The spectral gap from a supersymmetric partner

(a) On the line let W = x³ − 3 and H₋ = −d²/dx² + W² − W′. Bound the gap Δ above its ground state.
(b) As in (a), with W = 3x³ − 3.

Bounds are rounded outwards (lower ones down, upper ones up). Percentages come from the rounded numbers as printed.

(a) With Q = d/dx + W, H₋ = Q†Q annihilates the normalizable exp(−∫W). QQ† has the same spectrum without that zero, so Δ is the lowest level of H = QQ† = −d²/dx² + V, with V = W² + W′. Here V = x⁶ − 6x³ + 3x² + 9.

The Bakry–Émery bound Δ ≥ inf 2W′ says nothing, as 2W′ = 6x² gets down to 0.

For real w(x), integrating ‖ψ′ + wψ‖² by parts gives H = A†A + U, with A = d/dx + w and U = V + w′ − w². As A†A ≥ 0, Δ ≥ inf U, and a number lies under U if the difference can be written with no negative term.

With w = ax³, U = (1 − a²)x⁶ − 6x³ + (3a + 3)x² + 9, and inf U is largest near a = 0.459. For w = 3x³/8,
  w′ = 9x²/8 and w² = 9x⁶/64
  U = 55x⁶/64 − 6x³ + 33x²/8 + 9
  U − 61/9 = 55x⁶/64 − 6x³ + 33x²/8 + 20/9 = (x − 4/3)²[(55/64)x²(x + 4/3)² + (55/18)(x + 58/165)² + 3019/5940] + (59/72)(x − 8/9)² ≥ 0
so Δ ≥ 61/9 > 6.77.

With w = bx³ + a, U = (1 − b²)x⁶ − (2ab + 6)x³ + (3b + 3)x² + 9 − a², and inf U is largest near a = −0.691 and b = 0.710. For w = 3x³/4 − 3/4,
  w′ = 9x²/4 and w² = 9x⁶/16 − 9x³/8 + 9/16
  U = 7x⁶/16 − 39x³/8 + 21x²/4 + 135/16
  U − 135/16 = 7x⁶/16 − 39x³/8 + 21x²/4 = x²(x − 3/2)²[(7/16)(x + 3/2)² + 93/416] + (363/208)x²(x − 53/44)² ≥ 0
so Δ ≥ 135/16 > 8.43.

No orthogonality is needed for an upper bound on the partner. Take ψ = φ = e^(−2(x − 1)²), so that ψ′/φ = 4 − 4x. Averaging over the normalized φ², x is Gaussian with mean 1 and variance 1/8, so ⟨x⟩ = 1, ⟨x²⟩ = 9/8, ⟨x³⟩ = 11/8 and ⟨x⁶⟩ = 1847/512. Then
  kinetic = ⟨16x² − 32x + 16⟩ = 18 − 32 + 16 = 2
  potential = ⟨x⁶ − 6x³ + 3x² + 9⟩ = 1847/512 − 33/4 + 27/8 + 9 = 3959/512
and Δ ≤ 2 + 3959/512 = 4983/512 < 9.74.

So 8.43 ≤ Δ ≤ 9.74, a gap of 14% of Δ itself. Numerically (uncertified) Δ ≈ 9.194. On the same scale the lower bounds 6.77 and 8.43 miss it by 26% and 8.3%, and the upper by 5.9%.

(b) Here V = 9x⁶ − 18x³ + 9x² + 9.

The Bakry–Émery bound Δ ≥ inf 2W′ says nothing, as 2W′ = 18x² gets down to 0.

With w = ax³, U = (9 − a²)x⁶ − 18x³ + (3a + 9)x² + 9, and inf U is largest near a = 0.625. For w = 2x³,
  w′ = 6x² and w² = 4x⁶
  U = 5x⁶ − 18x³ + 15x² + 9
  U − 9 = 5x⁶ − 18x³ + 15x² = x²(x − 1)²[5(x + 1)² + 19/2] + (1/2)x²(x + 1)² ≥ 0
so Δ ≥ 9.

With w = sx³ + kx² + bx + a, U = (9 − s²)x⁶ − 2ksx⁵ − (2bs + k²)x⁴ − (2as + 2bk + 18)x³ + (−2ak − b² + 3s + 9)x² + (2k − 2ab)x − a² + b + 9, and inf U is largest near a = −0.768, b = 2.05, k = −1.50 and s = 2.08. For w = 2x³ − 19x²/12 + 2x − 3/4,
  w′ = 6x² − 19x/6 + 2 and w² = 4x⁶ − 19x⁵/3 + 1513x⁴/144 − 28x³/3 + 51x²/8 − 3x + 9/16
  U = 5x⁶ + 19x⁵/3 − 1513x⁴/144 − 26x³/3 + 69x²/8 − x/6 + 167/16
  U − 31/3 = (1/15)(x − 5/4)² + 5x²(x² + 19x/30 − 13/10)² + (39/80)x²(x − 4/9)² + 13x²/1080 ≥ 0
so Δ ≥ 31/3 > 10.33.

Take ψ = φ = e^(−2(x − 1/4)²), so that ψ′/φ = 1 − 4x. Averaging over the normalized φ², x is Gaussian with mean 1/4 and variance 1/8, so ⟨x⟩ = 1/4, ⟨x²⟩ = 3/16, ⟨x³⟩ = 7/64 and ⟨x⁶⟩ = 331/4096. Then
  kinetic = ⟨16x² − 8x + 1⟩ = 3 − 2 + 1 = 2
  potential = ⟨9x⁶ − 18x³ + 9x² + 9⟩ = 2979/4096 − 63/32 + 27/16 + 9 = 38691/4096
and Δ ≤ 2 + 38691/4096 = 46883/4096 < 11.45.

So 10.33 ≤ Δ ≤ 11.45, a gap of 10% of Δ itself. Numerically (uncertified) Δ ≈ 11.131. On the same scale the lower bounds 9.00 and 10.33 miss it by 19% and 7.2%, and the upper by 2.9%.